Choosing moments to bound the energy of an acyclic C₁₄H₁₆ non-Kekulé diradical in the Hubbard model

The molecule is C₁₄H₁₆, with the SMILES [CH2]C=CC(C=C)=CC=CC=CC([CH2])=C. Its 14 carbons, numbered in that order, have one π orbital each, and the 13 bonds are 1–2–3–4–5–6, 7–8–…–13, 4–7 and 12–14. The Hamiltonian is H = −t Σ hᵢⱼ + U Σ nᵢ↑nᵢ↓, where hᵢⱼ = Σσ (c†ᵢσ cⱼσ + h.c.) hops along a bond. Here t = 1 and U = 1.5, so energies are in units of t.

E₀ is the lowest energy of this finite lattice model with 14 π electrons. Which of eight families of constraints raise a lower bound on it most cheaply?

Bounds are rounded outwards (lower ones down, upper ones up). Unless stated otherwise, gaps and percentages come from the printed numbers.

The Hückel levels are ±2.079, ±1.917, ±1.526, ±1.275, ±0.909, ±0.471 and 0 (twice), so 14 free electrons leave an open shell, with two in the two orbitals at 0, at a total of −16.35. With the interaction, the best determinant found, with Sᶻ = 1, gives E₀ ≤ −11.493, and a matrix-product state of bond dimension 200 gives E₀ ≤ −12.011. Their difference, 0.518, serves as the correlation energy.

A ground state makes the matrix ⟨A†B⟩ positive semidefinite for A, B in any list of operators, and has ⟨A†(Σnᵢ − 14)⟩ = 0, so the least ⟨H⟩ under these conditions is a lower bound. The first list has 1, cᵢσ, nᵢ, nᵢ↑nᵢ↓, cᵢ↑cᵢ↓, the spins Sᵢ and their adjoints. Averaging over spin rotations, particle–hole conjugation and the symmetry (13↔14) leaves 371 unknown moments, and the bound is −16.354, which up to rounding is no better than dropping the interaction. No state has the optimal moments found. They make atom 5 empty, single and double with probabilities p₀ = 0.000, p₁ = 1.000 and p₂ = 0.000, for which Cauchy–Schwarz limits √(⟨h₄₅⟩² + ⟨h₅₆⟩²) to √(8p₁)(√p₀ + √p₂) = 0.00, yet they have √(0.844² + 1.800²) = 1.99.

At atom 4 the equations of motion are
  [c₄↑, H] = −c₃↑ − c₅↑ − c₇↑ + 1.5n₄↓c₄↑,
  [n₄↓c₄↑, H] = 1.5n₄↓c₄↑ − (n₄↓c₃↑ − S⁻₄c₃↓ + c†₃↓c₄↑c₄↓) − (n₄↓c₅↑ − S⁻₄c₅↓ + c†₅↓c₄↑c₄↓) − (n₄↓c₇↑ − S⁻₄c₇↓ + c†₇↓c₄↑c₄↓).
They suggest some of these eight candidates, each taken together with adjoints, spin-rotated images and i ↔ j:
- Hubbard operators: nᵢ↓cᵢ↑ on the 14 atoms
- bond hops: c†ᵢσ cⱼσ′ on the 13 bonds
- spin-dressed electrons: Sᶻᵢcⱼ↑ + S⁻ᵢcⱼ↓ on the 13 bonds
- pair-dressed holes: c†ⱼ↓cᵢ↑cᵢ↓ on the 13 bonds
- spin-3/2 operators: S⁺ᵢcⱼ↓ on the 13 bonds
- exchange operators: Sᵢ·Sⱼ on the 13 bonds
- distant spin dressings: Sᶻᵢcₖ↑ + S⁻ᵢcₖ↓ on the 14 pairs i, k two bonds apart
- four-site density matrices: ρ ⪰ 0 on the 15 connected sets of four

Each round tries every candidate left. The table gives the share of the remaining gap that it closes, and in brackets the moments that it adds. Of those that close at least 2% and a third of the round's largest share, the best per added moment is kept. A row ends when its family is kept, and too large means over 3500 moments. Nothing tried in round 6 reaches 2%, so we stop there. Figures for sets whose bounds aren't printed use unrounded values.

candidate | round 1 | round 2 | round 3 | round 4 | round 5 | round 6
Hubbard operators | 86% (115)
bond hops | 82% (388) | 4% (388) | 7% (375) | 3% (350)
spin-dressed electrons | 0% (266) | 58% (387)
pair-dressed holes | 50% (242) | 9% (375) | 4% (616) | 4% (821) | 11% (795)
spin-3/2 operators | 0% (158) | 0% (146) | 10% (108) | 0% (84) | 0% (84) | 0% (84)
exchange operators | 0% (200) | 0% (200) | 0% (200) | 0% (200) | 0.1% (308) | 0.1% (308)
distant spin dressings | 0% (278) | 45% (413) | 37% (666)
four-site density matrices | too large | too large | too large | too large | too large | too large

round | added | moments | largest block | seconds for the kept set | E₀ ≥ | gap/correlation energy
1 | Hubbard operators | 486 | 26 | 0.3 | −12.603 | 114%
2 | spin-dressed electrons | 873 | 50 | 0.8 | −12.257 | 47%
3 | distant spin dressings | 1539 | 75 | 2.6 | −12.166 | 30%
4 | bond hops | 1889 | 75 | 4.9 | −12.161 | 29%
5 | pair-dressed holes | 2684 | 99 | 11 | −12.144 | 26%

The spin-dressed electrons work together with the Hubbard operators: they raise the bound by under 0.001 in round 1, but by 0.346 in round 2. Once the Hubbard operators are in, the gain from bond hops falls from 3.545 to 0.021. Leaving one family out of the final set multiplies its gap by 2.1 (Hubbard operators), 1.91 (spin-dressed electrons), 1.53 (distant spin dressings), 1.12 (bond hops) and 1.13 (pair-dressed holes).

Here are some uncertified moments of the optima found, beside the symmetry-averaged trial state's. Spin correlations are left out where the energy needn't fix them yet.

moment | round 1 | round 2 | round 5 | trial state
⟨n₁↑n₁↓⟩ | 0.120 | 0.141 | 0.149 | 0.159
⟨n₂↑n₂↓⟩ | 0.179 | 0.183 | 0.187 | 0.192
⟨n₃↑n₃↓⟩ | 0.140 | 0.163 | 0.173 | 0.184
⟨n₄↑n₄↓⟩ | 0.176 | 0.192 | 0.200 | 0.206
⟨n₅↑n₅↓⟩ | 0.173 | 0.183 | 0.183 | 0.185
⟨n₆↑n₆↓⟩ | 0.141 | 0.160 | 0.163 | 0.167
⟨n₇↑n₇↓⟩ | 0.147 | 0.171 | 0.174 | 0.187
⟨h₁₂⟩ | 1.524 | 1.526 | 1.536 | 1.572
⟨h₂₃⟩ | 1.106 | 1.084 | 1.072 | 1.039
⟨h₃₄⟩ | 1.151 | 1.183 | 1.210 | 1.235
⟨h₄₅⟩ | 0.884 | 0.852 | 0.831 | 0.815
⟨h₄₇⟩ | 1.059 | 1.074 | 1.068 | 1.051
⟨h₅₆⟩ | 1.650 | 1.686 | 1.693 | 1.706
⟨h₇₈⟩ | 1.259 | 1.255 | 1.264 | 1.276
⟨S₁·S₂⟩ | – | −0.356 | −0.349 | −0.355
⟨S₂·S₃⟩ | – | −0.198 | −0.173 | −0.151
⟨S₃·S₄⟩ | – | −0.220 | −0.210 | −0.211
⟨S₄·S₅⟩ | – | −0.120 | −0.094 | −0.086
⟨S₄·S₇⟩ | – | −0.183 | −0.167 | −0.150
⟨S₅·S₆⟩ | – | −0.414 | −0.411 | −0.413

With the multipliers checked in interval arithmetic, the families kept give −12.144 ≤ E₀ ≤ −12.011. For other values of U, here is the bracket with the first list and Hubbard operators, and the share of it that one more family closes. Families that would need 1800 moments or more in the original model are left out.

U | 1 | 2 | 4 | 8 | 16
E₀ ≤ | −13.319 | −10.841 | −7.423 | −4.252 | −2.217
E₀ ≥ | −13.697 | −11.638 | −8.742 | −5.589 | −3.106
bond hops | 1% | 7% | 11% | 7% | 4%
spin-dressed electrons | 59% | 58% | 55% | 56% | 59%
pair-dressed holes | 10% | 9% | 7% | 5% | 2%
spin-3/2 operators | 0% | 0% | 0% | 0% | 0%
exchange operators | 0% | 0% | 0% | 0% | 0%
distant spin dressings | 49% | 41% | 31% | 21% | 10%